Temple and Schur bounds for Fe₄ as a sulfide-bridged cubane

All 4 sites are Fe³⁺ (s = 5/2). H = Σ J Sᵢ·Sⱼ over 6 bonds (model values, cm⁻¹):
J = 300 on 1–3, 1–4, 2–4
J = 250 on 1–2, 2–3, 3–4
Bound E(S), the lowest energy of total spin S, and find the ground state's spin.

Bounds are rounded outwards (lower ones down, upper ones up), and the squared elements w and the terms of Schur's sum are rounded up. Errors and differences come from the printed numbers.

With S(…) summing spins, H is H₀ = 250 S₃·S₄ + 300 S₁·S(3,4) + 250 S(1,3,4)·S₂ plus V = 50 S₂·S₄. If S(3,4) and S(1,3,4) have spins a and b, H₀ has Kambe's levels ε = −25 a(a+1) + 25 b(b+1) + 125 S(S+1) − 4593.75. Also 50 S₂·S₄ ≥ −50×(5/2)×(5/2 + 1) = −437.5.

By Weyl, a sector's nth level is at least its nth ε − 437.5; ρ is this bound for n = 2. Its first Kambe state has ⟨H⟩ = η ≥ E, where each bond of V adds J × projection factors × the dot product of the groups it joins. V's squared elements w to other states follow from 6j symbols, and only nonzero ones are listed. Temple gives E ≥ η − Σw/(ρ − η) if η < ρ. The Schur complement gives E ≥ L if L < ρ and Σ w/(ε − 437.5 − L) ≤ η − L.

S = 0, 6 multiplets: (a, b) = (5, 5/2) at ε = −5125, (4, 5/2) at −4875, (3, 5/2) at −4675, (2, 5/2) at −4525, …
  η = −5125 + 50×(6/7)×(−35/4) = −5500, and ρ = −5312.5.
  To (4, 5/2) at −4875: w = 50²×275/144 < 4775
  Temple: E ≥ −5500 − 4775/187.5 ≥ −5525.5.
  Schur: L = −5522.8 works, as 4775/210.3 ≤ 22.71 ≤ 22.8.

S = 1, 15 multiplets: (a, b) = (5, 5/2) at ε = −4875, (4, 3/2) at −4750, (5, 7/2) at −4700, (4, 5/2) at −4625, …
  η = −4875 + 50×(6/7)×(−31/4) = −36450/7, between −5207.15 and −5207.14, and ρ = −5187.5.
  To (4, 3/2) at −4750: w = 50²×77/54 < 3565
  To (5, 7/2) at −4700: w = 50²×75/98 < 1914
  To (4, 5/2) at −4625: w = 50²×10571/7056 < 3746
  To (4, 7/2) at −4450: w = 50²×25/2646 < 23.63
  Temple: E ≥ −5207.15 − 9248.63/19.64 ≥ −5678.1, worse than Weyl's −5312.5.
  Schur: L = −5277.8 works, as 3565/90.3 + 1914/140.3 + 3746/215.3 + 23.63/390.3 ≤ 39.48 + 13.65 + 17.4 + 0.07 = 70.6 ≤ 70.65.

Diagonalization certifies −5513.1210 ≤ E(0) ≤ −5513.1209. Errors from that upper end, relative to η − E ≈ −5500 + 5513.1209 = 13.1209, with Schur and Ritz keeping the lowest Kambe states exactly:
  Weyl: ≥ −5562.5 (376%)
  Temple: ≥ −5525.5 (94%)
  1 state: ≥ −5522.8 (74%), ≤ −5500 (100%)
  2 states: ≥ −5513.68 (4.3%), ≤ −5512.32 (6.1%)
  3 states: ≥ −5513.147 (0.20%), ≤ −5513.079 (0.32%)
  5 states: ≥ −5513.1211 (<0.01%), ≤ −5513.1208 (<0.01%)
Second-order perturbation theory, −5500 − 4775/250 ≈ −5519.1, is too low by 46% of η − E.

For other spins Weyl gives E(2) ≥ −4812.5 from (5, 5/2), E(3) ≥ −4062.5 from (5, 5/2), E(4) ≥ −3062.5 from (5, 5/2), and no less for the rest. So S = 0 is lowest, by between −5277.8 + 5513.1209 = 235.3209 and −5207.14 + 5513.121 = 305.981 cm⁻¹.